Bounds from concavity in the Hubbard model on the two-leg ladder at n = 1

Spin-½ electrons move on an infinite one-dimensional lattice with sites A and B in each cell. Each cell's bonds, with the far end's cell offset in brackets, are of two types:
  α (legs): A–A(1), B–B(1), with t = 1
  β (rungs): A–B, with t = 1.5
Each site has three bonds.

  H = −Σ_bonds t T_ij + Σ_sites (U/2) q_i²,

with T_ij = Σ_σ (c†_iσ c_jσ + h.c.) and q_i = n_i − 1. Here U = 6. There is n = 1 electron per site, and e is the ground-state energy per site. What do energy bounds at other values of U prove about w = ⟨∂H/∂U⟩ per site, in any ground state at U = 6?

Bounds on e and w are rounded outwards (lower ones down, upper ones up), and a tiny safety margin can shift even round values. Gaps come from the printed numbers.

Here w = 0.5⟨q_i²⟩, averaged over equivalent terms. The ground state at U = 6 is a trial state at any other U, so e(U) ≤ e(6) + (U − 6)w. A lower bound at a larger U therefore limits w from below, and one at a smaller U from above.

Lower bounds come from Anderson's argument. In a symmetry-averaged state equivalent terms have equal means, so one cell of H has the same mean as any cluster operator h with the same total coefficient for each type of term. That mean is at least the lowest level of h over all particle numbers. All sites are equivalent. The coefficients are optimized on the sites A0 A1 B1 A2, and then on A0 B0 A1 B1 A2 B2 A3 B3, there with T_ij and S_i·S_j allowed on further pairs (S_i the spin at i), in 3 s a point. Sites are named by position, so B1 is site B of cell 1. Upper bounds are from matrix-product states of bond dimension up to 56. The gap between the two is given relative to the energy that the upper bound gains over uncorrelated sites, filled at random so as to minimize just the on-site terms. These have energy 0.

At U = 6, with sites numbered from 1 as listed, the coefficients on four sites round to
  h = −2(T_12 + T_24)/2 − 1.5 T_23 + 5.24 q_2² + 0.76 q_3².
With 0, 1, 2, … electrons the lowest levels are about 6.00, −0.002, −1.92, −2.064, −2.064, −2.064, −1.92, −0.002, 6.00. The proved minimum gives e ≥ −2.0639/2 ≥ −1.0320.

At U = 12, the coefficients on four sites round to
  h = −2(T_12 + T_24)/2 − 1.5 T_23 + 0.29(q_1² + q_4²)/2 + 10.16 q_2² + 1.55 q_3².
The levels are about 12.00, 1.40, −0.76, −1.05, −1.173, −1.05, −0.76, 1.40, 12.00. The proved minimum gives e ≥ −1.1728/2 = −0.5864.

The table's other lower bounds, including all those on 8 sites, come from separate certificates that are not shown. Unless stated otherwise, what follows uses the better lower bound in each row.
U | lower bound, 4 sites | lower bound, 8 sites | upper bound | gap
0 | −2.0616 | −1.7501 | – | –
1.5 | −1.7204 | −1.4060 | – | –
3 | −1.4435 | −1.1261 | −1.0466 | 7.6%
4.5 | −1.2170 | −0.9140 | – | –
6 | −1.0320 | −0.7620 | −0.7332 | 3.9%
9 | −0.7627 | −0.5677 | – | –
12 | −0.5864 | −0.4494 | −0.4425 | 1.6%
18 | −0.3862 | −0.3141 | – | –
24 | −0.2831 | −0.2400 | – | –

The chords from U = 6 are:
  to 0: w ≤ (−0.7332 + 1.7501)/6 ≤ 0.170
  to 1.5: w ≤ (−0.7332 + 1.4060)/4.5 ≤ 0.150
  to 3: w ≤ (−0.7332 + 1.1261)/3 ≤ 0.131
  to 4.5: w ≤ (−0.7332 + 0.9140)/1.5 ≤ 0.121
  to 9: w ≥ (−0.5677 + 0.7332)/3 ≥ 0.055
  to 12: w ≥ (−0.4494 + 0.7332)/6 ≥ 0.047
  to 18: w ≥ (−0.3141 + 0.7332)/12 ≥ 0.034
  to 24: w ≥ (−0.2400 + 0.7332)/18 ≥ 0.027
So 0.055 ≤ w ≤ 0.121, from U = 9 and 4.5. The trial state has 0.076 (uncertified). With four sites the range is 0.028 to 0.220.

At U = 3 the best chords go to 6 and 0: w ≥ (−0.7620 + 1.0466)/3 ≥ 0.094 and w ≤ (−1.0466 + 1.7501)/3 ≤ 0.235, against 0.143 in the trial state.
At U = 12 the best chords go to 18 and 9: w ≥ (−0.3141 + 0.4425)/6 ≥ 0.021 and w ≤ (−0.4425 + 0.5677)/3 ≤ 0.042, against 0.031 in the trial state.
Thus w falls by at least 0.052 from U = 3 to 12. Concavity also fills in the table: e(7.5) is at least the average of −0.7620 and −0.5677, so at least −0.6649, and at most −0.7332 + 1.5 × (0.121) ≤ −0.5517.